Density-matrix bounds for GeH₃⁻ along its umbrella motion at Ge, (8e, 7o)

The model geometry is C3v, with these bond lengths in Å: each Ge–H 1.62. Angle: H1–Ge–H2 92°. The three bonds of Ge make equal angles θ with a plane through it, and are tilted rigidly, at fixed azimuths, to θ = 0°, 10°, 15°, 20°, 25°, 30° and 40°. At each point H is the Coulomb Hamiltonian of 8 electrons in the 7 natural orbitals of a ¹A′ CASSCF/cc-pVDZ solution, with 14 inner orbitals (10 a′, 4 a″) kept full. This finite model is defined by its integrals in double precision, and its lower bounds say nothing about the continuum.

Orbitals at 30° (Cs labels; main atomic weights):
1 (a′): on Ge; Ge 4s 73%, Ge 4p 16%
2 (a′): σ(Ge–H); Ge 4p 55%, H 1s 42%
3 (a′): σ(Ge–H1); H1 1s 40%, Ge 4p 38%
4 (a″): σ(Ge–H2, Ge–H3); H2/H3 1s 61%, Ge 4p 38%
5 (a′): σ*(Ge–H1); Ge 4p 60%, H1 1s 26%
6 (a″): σ*(Ge–H2, Ge–H3); Ge 4p 60%, H2/H3 1s 38%
7 (a′): σ*(Ge–H); H 1s 44%, Ge 4p 26%

E(θ) is H's lowest singlet eigenvalue, in millihartree (mEh) from −2077.041 hartree. The correlation energy will mean its depth below the restricted Hartree–Fock solution of H that is reached from Φ, the closed-shell determinant of these orbitals with most weight in that state. How do the lower bounds hold up along this path, and do MP2 or coupled cluster fall below them?

Energy bounds are rounded outwards (lower ones down, upper ones up), and MP2, CCSD and CCSD(T) energies towards E. The bounds' gaps, and the percentages that follow, come from the printed numbers.

⟨H⟩ is linear in the one- and two-electron density matrices (the moments), so its minimum under conditions that every state obeys is a lower bound, here certified in interval arithmetic. The minimizing moments are called the optimum. With annihilators a, occupations n = a†a and their total N, ⟨B†B⟩ ≥ 0 for any linear combination B of monomials aa (D), a†a† (Q) or a†a (G). For aaa (T1) or a†aa (T2), the three-electron terms cancel in ⟨B†B + BB†⟩ ≥ 0. The moments are spin-invariant, and obey the sum rules ⟨X(N − 8)⟩ = ⟨XS_z⟩ = 0 for X = 1 or a†a.

Full CI gives the trial state Ψ (¹A′), which is numerically exact, so the gaps below are the lower bounds' own slack.
θ | natural occupations | weight of Φ | correlation energy | E ≤
0° | 1.99 1.98 1.96 1.96 0.06 0.02 0.02 | 0.95 | 50.0 | 18.657
10° | 2.00 1.98 1.97 1.97 0.05 0.02 0.02 | 0.95 | 49.9 | −0.648
15° | 2.00 1.98 1.97 1.97 0.04 0.02 0.02 | 0.96 | 48.8 | −16.572
20° | 2.00 1.98 1.97 1.97 0.04 0.02 0.02 | 0.96 | 47.7 | −31.003
25° | 2.00 1.98 1.97 1.97 0.03 0.03 0.03 | 0.96 | 47.0 | −41.686
30° | 2.00 1.98 1.97 1.97 0.03 0.03 0.03 | 0.96 | 46.9 | −47.346
40° | 2.00 1.98 1.97 1.97 0.04 0.04 0.02 | 0.95 | 49.2 | −41.105

Lower bounds, with each gap as a share of the correlation energy:
θ | DQ | DQG | DQG+T1 | DQG+T1+T2
0° | −15.8 (69%) | 12.61 (12%) | 17.744 (1.8%) | 18.597 (0.12%)
10° | −38.5 (76%) | −6.40 (12%) | −1.809 (2.3%) | −0.701 (0.11%)
15° | −56.9 (83%) | −22.01 (11%) | −17.863 (2.6%) | −16.620 (0.098%)
20° | −72.7 (87%) | −36.05 (11%) | −32.398 (2.9%) | −31.046 (0.090%)
25° | −83.1 (88%) | −46.45 (10%) | −43.167 (3.2%) | −41.723 (0.079%)
30° | −86.2 (83%) | −52.08 (10%) | −48.819 (3.1%) | −47.376 (0.064%)
40° | −72.0 (63%) | −45.32 (8.6%) | −42.356 (2.5%) | −41.132 (0.055%)
mean seconds | 0.06 | 0.1 | 0.2 | 1.5

Next is the DQG optimum, uncertified. An eigenvalue is the least value of a condition's mean square over B with coefficients of norm 1 (– if above −10⁻⁵).
θ | DQG gap | largest difference from Ψ's occupations | T1 eigenvalue | T2 eigenvalue | gap closed by T1
0° | 6.047 | 0.0072 | −0.0065 | −0.010 | 85%
10° | 5.752 | 0.0061 | −0.0065 | −0.0090 | 80%
15° | 5.438 | 0.0052 | −0.0059 | −0.0083 | 76%
20° | 5.047 | 0.0048 | −0.0056 | −0.0082 | 72%
25° | 4.764 | 0.0055 | −0.0052 | −0.0074 | 69%
30° | 4.734 | 0.0057 | −0.0045 | −0.0063 | 69%
40° | 4.215 | 0.0054 | −0.0040 | −0.0052 | 70%

At 0°, where the DQG gap is largest in mEh, Ψ has the leading weights |2222000⟩ 0.953, |2220200⟩ 0.0065, |2202200⟩ 0.0065 (digits are occupations of that point's natural orbitals, in order). The DQG optimum violates T2, for example on orbitals 2 [σ(Ge–H)], 5 [σ*(Ge–H)] and 6 [σ*(Ge–H1)]. Take B₁ = a†₂↓a₅↑a₂↑ and B₂ = a†₆↓a₆↑a₅↑ (braces are anticommutators).
rounded mean of | Ψ | DQG
{B₁†, B₁} = n₂↑(1−n₂↓)n₅↑ + (1−n₂↑)n₂↓(1−n₅↑) = n₂↓ − n₂↑n₂↓ + n₂↑n₅↑ − n₂↓n₅↑ | 0.0042 | −0.0002
{B₂†, B₂} = n₅↑n₆↑(1−n₆↓) + (1−n₅↑)(1−n₆↑)n₆↓ | 0.0011 | −0.0006
{B₁†, B₂} = −[n₅↑ + (1−n₅↑)]a†₂↑a†₆↓a₆↑a₂↓ = −a†₂↑a†₆↓a₆↑a₂↓ | −0.0005 | −0.0018
The last column's −0.0006 for B₂ is already impossible, and the cross term makes it worse. For B = B₁ + B₂, ⟨B†B + BB†⟩ = −0.0002 − 0.0006 − 2×0.0018 = −0.0044, against 0.0043 in Ψ. Alone, this 2×2 block gives E ≥ 12.76, closing 2.5% of the gap.

That optimum also violates T1, for example on orbitals 2 [σ(Ge–H)], 3 [σ(Ge–H1)] and 6 [σ*(Ge–H1)]. Take B₁ = a₆↑a₃↑a₂↓ and B₂ = a₆↓a₃↑a₂↑.
rounded mean of | Ψ | DQG
{B₁†, B₁} = n₂↓n₃↑n₆↑ + (1−n₂↓)(1−n₃↑)(1−n₆↑) = 1 − n₂↓ − n₃↑ − n₆↑ + n₂↓n₃↑ + n₂↓n₆↑ + n₃↑n₆↑ | 0.0041 | 0.0005
{B₂†, B₂} = n₂↑n₃↑n₆↓ + (1−n₂↑)(1−n₃↑)(1−n₆↓) | 0.0020 | −0.0001
{B₁†, B₂} = [n₃↑ + (1−n₃↑)]a†₂↓a†₆↑a₆↓a₂↑ = a†₂↓a†₆↑a₆↓a₂↑ | 0.0005 | 0.0018
The last column's −0.0001 for B₂ is already impossible, and the cross term makes it worse. For B = B₁ − B₂, ⟨B†B + BB†⟩ = 0.0005 − 0.0001 − 2×0.0018 = −0.0032, against 0.0051 in Ψ. Alone, this 2×2 block gives E ≥ 12.70, closing 1.5% of the gap.

At 30°, Ψ has the leading weights |2222000⟩ 0.958, |2112101⟩ 0.0049, |2121011⟩ 0.0049. The DQG optimum violates T1, for example on orbitals 2 [σ(Ge–H)], 3 [σ(Ge–H1)], 5 [σ*(Ge–H1)] and 7 [σ*(Ge–H)]. Take B₁ = a₅↑a₃↑a₂↑ and B₂ = a₇↑a₃↑a₂↑.
rounded mean of | Ψ | DQG
{B₁†, B₁} = n₂↑n₃↑n₅↑ + (1−n₂↑)(1−n₃↑)(1−n₅↑) = 1 − n₂↑ − n₃↑ − n₅↑ + n₂↑n₃↑ + n₂↑n₅↑ + n₃↑n₅↑ | 0.0033 | 0.0022
{B₂†, B₂} = n₂↑n₃↑n₇↑ + (1−n₂↑)(1−n₃↑)(1−n₇↑) | 0.0050 | 0.0020
{B₁†, B₂} = [n₂↑n₃↑ − (1−n₂↑)(1−n₃↑)]a†₅↑a₇↑ = −(1 − n₂↑ − n₃↑)a†₅↑a₇↑ | −0.0031 | −0.0031
In the last column the cross term's size exceeds the Cauchy–Schwarz limit √(0.0022×0.0020) = 0.0021. For B = B₁ + B₂, ⟨B†B + BB†⟩ = 0.0022 + 0.0020 − 2×0.0031 = −0.0020, against 0.0021 in Ψ. Alone, this 2×2 block gives E ≥ −52.05, closing 0.6% of the gap.

That optimum also violates T2, for example on orbitals 5 [σ*(Ge–H1)], 6 [σ*(Ge–H2, Ge–H3)] and 7 [σ*(Ge–H)]. Take B₁ = a†₆↓a₇↑a₅↑, B₂ = a†₅↓a₇↑a₆↑ and B₃ = a†₇↓a₆↑a₅↑.
rounded mean of | Ψ | DQG
{B₁†, B₁} = n₅↑(1−n₆↓)n₇↑ + (1−n₅↑)n₆↓(1−n₇↑) = n₆↓ − n₅↑n₆↓ + n₅↑n₇↑ − n₆↓n₇↑ | 0.0080 | 0.0091
{B₂†, B₂} = (1−n₅↓)n₆↑n₇↑ + n₅↓(1−n₆↑)(1−n₇↑) | 0.0080 | 0.0091
{B₃†, B₃} = n₅↑n₆↑(1−n₇↓) + (1−n₅↑)(1−n₆↑)n₇↓ | 0.0058 | 0.0045
{B₁†, B₂} = −[n₇↑ + (1−n₇↑)]a†₅↑a†₅↓a₆↓a₆↑ = −a†₅↑a†₅↓a₆↓a₆↑ | −0.0038 | −0.0035
{B₁†, B₃} = −[n₅↑ + (1−n₅↑)]a†₇↑a†₇↓a₆↓a₆↑ = −a†₇↑a†₇↓a₆↓a₆↑ | −0.0049 | −0.0063
{B₂†, B₃} = [n₆↑ + (1−n₆↑)]a†₇↑a†₇↓a₅↓a₅↑ = a†₇↑a†₇↓a₅↓a₅↑ | 0.0049 | 0.0063
For B = B₁ − B₂ + 2B₃, the last column gives ⟨B†B + BB†⟩ = 0.0091 + 0.0091 + 4×0.0045 + 2×0.0035 − 4×0.0063 − 4×0.0063 = −0.0072, against 0.0076 in Ψ. Alone, this 3×3 block gains next to nothing.

At 40°, Ψ has the leading weights |2222000⟩ 0.954, |2202200⟩ 0.0067, |2220020⟩ 0.0067. The DQG optimum violates T1, for example on orbitals 1 [on Ge], 2 [σ(Ge–H)], 5 [σ*(Ge–H1)] and 6 [σ*(Ge–H2, Ge–H3)]. Take B₁ = a₆↑a₅↑a₂↓ and B₂ = a₆↑a₅↑a₁↓.
rounded mean of | Ψ | DQG
{B₁†, B₁} = n₂↓n₅↑n₆↑ + (1−n₂↓)(1−n₅↑)(1−n₆↑) = 1 − n₂↓ − n₅↑ − n₆↑ + n₂↓n₅↑ + n₂↓n₆↑ + n₅↑n₆↑ | 0.0036 | 0.0065
{B₂†, B₂} = n₁↓n₅↑n₆↑ + (1−n₁↓)(1−n₅↑)(1−n₆↑) | 0.0007 | −0.0004
{B₁†, B₂} = [n₅↑n₆↑ − (1−n₅↑)(1−n₆↑)]a†₂↓a₁↓ = −(1 − n₅↑ − n₆↑)a†₂↓a₁↓ | −0.0012 | −0.0030
The last column's −0.0004 for B₂ is already impossible, and the cross term makes it worse. For B = B₁ + 2B₂, ⟨B†B + BB†⟩ = 0.0065 − 4×0.0004 − 4×0.0030 = −0.0071, against 0.0016 in Ψ. Alone, this 2×2 block gives E ≥ −45.30, closing 0.5% of the gap.

MP2, CCSD (iterated from the CISD amplitudes) and CCSD(T) are floating-point values for the same H, on the restricted Hartree–Fock solution that Φ relaxes to.
θ | HOMO–LUMO gap (hartree) | MP2 | CCSD | CCSD(T)
0° | 0.44 | 37.0 | 19.06 | 18.802
10° | 0.50 | 17.8 | −0.33 | −0.542
15° | 0.56 | 1.1 | −16.30 | −16.484
20° | 0.62 | −14.1 | −30.77 | −30.931
25° | 0.69 | −25.2 | −41.494 | −41.628
30° | 0.67 | −31.0 | −47.199 | −47.303
40° | 0.65 | −23.8 | −41.043 | −41.095
All the values shown lie above the upper bounds, and so above E.

One point's lower bound and another's upper bound enclose E(0°) − E(30°), which the trial energies put at 66.003.
conditions | at least | at most | width over that
DQG | 12.61 − (−47.346) = 59.956 | 18.657 − (−52.08) = 70.737 | 16%
DQG+T1 | 17.744 − (−47.346) = 65.09 | 18.657 − (−48.819) = 67.476 | 3.6%
DQG+T1+T2 | 18.597 − (−47.346) = 65.943 | 18.657 − (−47.376) = 66.033 | 0.14%
DQG proves that 30° is the lowest of these points in this orbital space, whereas DQ cannot rule out 15°, 20°, 25° or 40°.